Free energy of a mixed-spin Heisenberg cluster on an open chain of 6

Quantum spins a, c, e of size 1/2 and b, d, f of size 5/2 have H = ΣJ S·S′ = a·b + c·d + e·f + 3 (b·c + d·e). With ħ and Boltzmann's constant 1, bound F = −T ln Z at T = 4.

Bounds are rounded outwards (lower ones down, upper ones up), and the gaps between them come from the printed numbers.

There are 2³ × 6³ = 1728 states. With X = S(S + 1) = 3/4 and 35/4, the means mₙ of Hⁿ over them are m₁ = 0, m₂ = ΣJ²XX′/3 = (3×(3/4)×(35/4) + 2×9×(3/4)×(35/4))/3 = 735/16 and, with no triangles, m₃ = −ΣJ³XX′/6 = −(3×(3/4)×(35/4) + 2×27×(3/4)×(35/4))/6 = −1995/32. Exact integer traces give the next ones as 1175685/256, −4650555/256, 2315121795/4096.

Adding angular momenta, a·b ≥ −7/4, 3 b·c ≥ −21/4, c·d ≥ −7/4, 3 d·e ≥ −21/4 and e·f ≥ −7/4, so H ≥ −63/4. Parallel spins give the ceiling 45/4.

Z/1728 is the mean over the spectrum of φ(x) = exp(−(1/4)x), whose derivatives alternate in sign. A Gauss, Radau or Lobatto rule replaces the spectrum by a few weighted nodes with the same first K moments. It fixes none, one or both of those two ends as nodes, and the others are the roots of an orthogonal polynomial. By Hermite's remainder it overestimates Z if it has a node at −63/4, and otherwise underestimates it.
K = 2: Radau gives (5/32) φ(−63/4) + (27/32) φ(35/12) ≈ 8.014 + 0.407, so F ≥ −38.342.
   Radau gives (135/184) φ(−49/12) + (49/184) φ(45/4) ≈ 2.036 + 0.016, so F ≤ −32.694.
K = 3: Lobatto gives 0.08485 φ(−63/4) + 0.7254 φ(−11/10) + 0.1897 φ(45/4) ≈ 4.352 + 0.955 + 0.011, so F ≥ −36.504.
   Gauss, from the roots of 112x² + 152x − 5145, gives 0.4502 φ(−7.490) + 0.5498 φ(6.133) ≈ 2.928 + 0.119, so F ≤ −34.275.
K = 4: Radau, from the roots of 3856x² − 12304x − 125985, gives 0.049935 φ(−63/4) + 0.5365 φ(−4.339) + 0.4136 φ(7.530) ≈ 2.5612 + 1.5873 + 0.0630, so F ≥ −35.571.
   Radau, from the roots of 2864x² + 21424x − 59955, gives 0.2847674 φ(−9.64982) + 0.5834852 φ(2.16937) + 0.1317474 φ(45/4) ≈ 3.178 + 0.339 + 0.008, so F ≤ −34.858.
K = 5: Lobatto, from the roots of 59632x² + 151752x − 1572091, gives 0.03378 φ(−63/4) + 0.38793 φ(−6.5622) + 0.4740 φ(4.017) + 0.1043 φ(45/4) ≈ 1.7326 + 2.0009 + 0.1736 + 0.0063, so F ≥ −35.277.
   Gauss, from the roots of x³ + 3.7827x² − 94.840x − 111.42, gives 0.177855 φ(−11.302) + 0.521399 φ(−1.1387) + 0.300746 φ(8.6579) ≈ 3.000 + 0.693 + 0.035, so F ≤ −35.082.
K = 6: Radau, from the roots of x³ + 0.55633x² − 84.545x − 6.0106, gives 0.017516 φ(−63/4) + 0.22337 φ(−9.4425) + 0.4890 φ(−0.07106) + 0.2701 φ(8.957) ≈ 0.898 + 2.367 + 0.498 + 0.029, so F ≥ −35.151.
   Radau, from the roots of x³ + 7.532x² − 66.79x − 189.9, gives 0.14796 φ(−11.823) + 0.4674 φ(−2.401) + 0.3193 φ(6.691) + 0.06529 φ(45/4) ≈ 2.843 + 0.852 + 0.060 + 0.004, so F ≤ −35.115.

Twenty traces took 0.8 s. Gaps are relative to −T ln 1728 − F, which is 5.31 at the last row's midpoint.
K | F ≥ | F ≤ | gap
6 | −35.151 | −35.115 | 0.68%
7 | −35.1312 | −35.1243 | 0.13%
8 | −35.1280 | −35.1266 | 0.026%
9 | −35.12729 | −35.12708 | 0.0040%
10 | −35.127172 | −35.127142 | 0.00056%
11 | −35.1271555 | −35.1271516 | 7.3×10⁻⁵%
For the lower bound at K = 6, the floor −14.20 from a certified diagonalization gives −35.143.

Lieb's coherent-state bounds put Z/1728 between those of classical spins of lengths S and S + 1. On this tree they are products of sinh(u)/u over bonds, where u is |J|/T times the two lengths. The shorter spins have u = 5/16 (×3), 15/16 (×2) and the longer ones 21/16 (×3), 63/16 (×2), so −48.08 ≤ F ≤ −31.15.

The susceptibility has χT = tr M²e^(−H/T)/Z, with M = ΣSᶻ. The same rules bound that trace, on the spectrum weighted by M², and it is divided by the opposite bound on Z. The mean of M² over all states is ΣX/3 = 19/2, that of M²H is (2/9)ΣJXX′ = 105/8, and higher powers of H give 45745/96, 102795/128, 25298595/512, −103328225/6144. With K = 12:
T | F ≥ | F ≤ | χT ≥ | χT ≤
16 | −120.734 | −120.733 | 8.773 | 8.774
8 | −62.522 | −62.521 | 8.272 | 8.273
4 | −35.128 | −35.127 | 7.919 | 7.920
2 | −23.112 | −23.111 | 8.326 | 8.330
1 | −17.98 | −17.94 | 9.24 | 9.85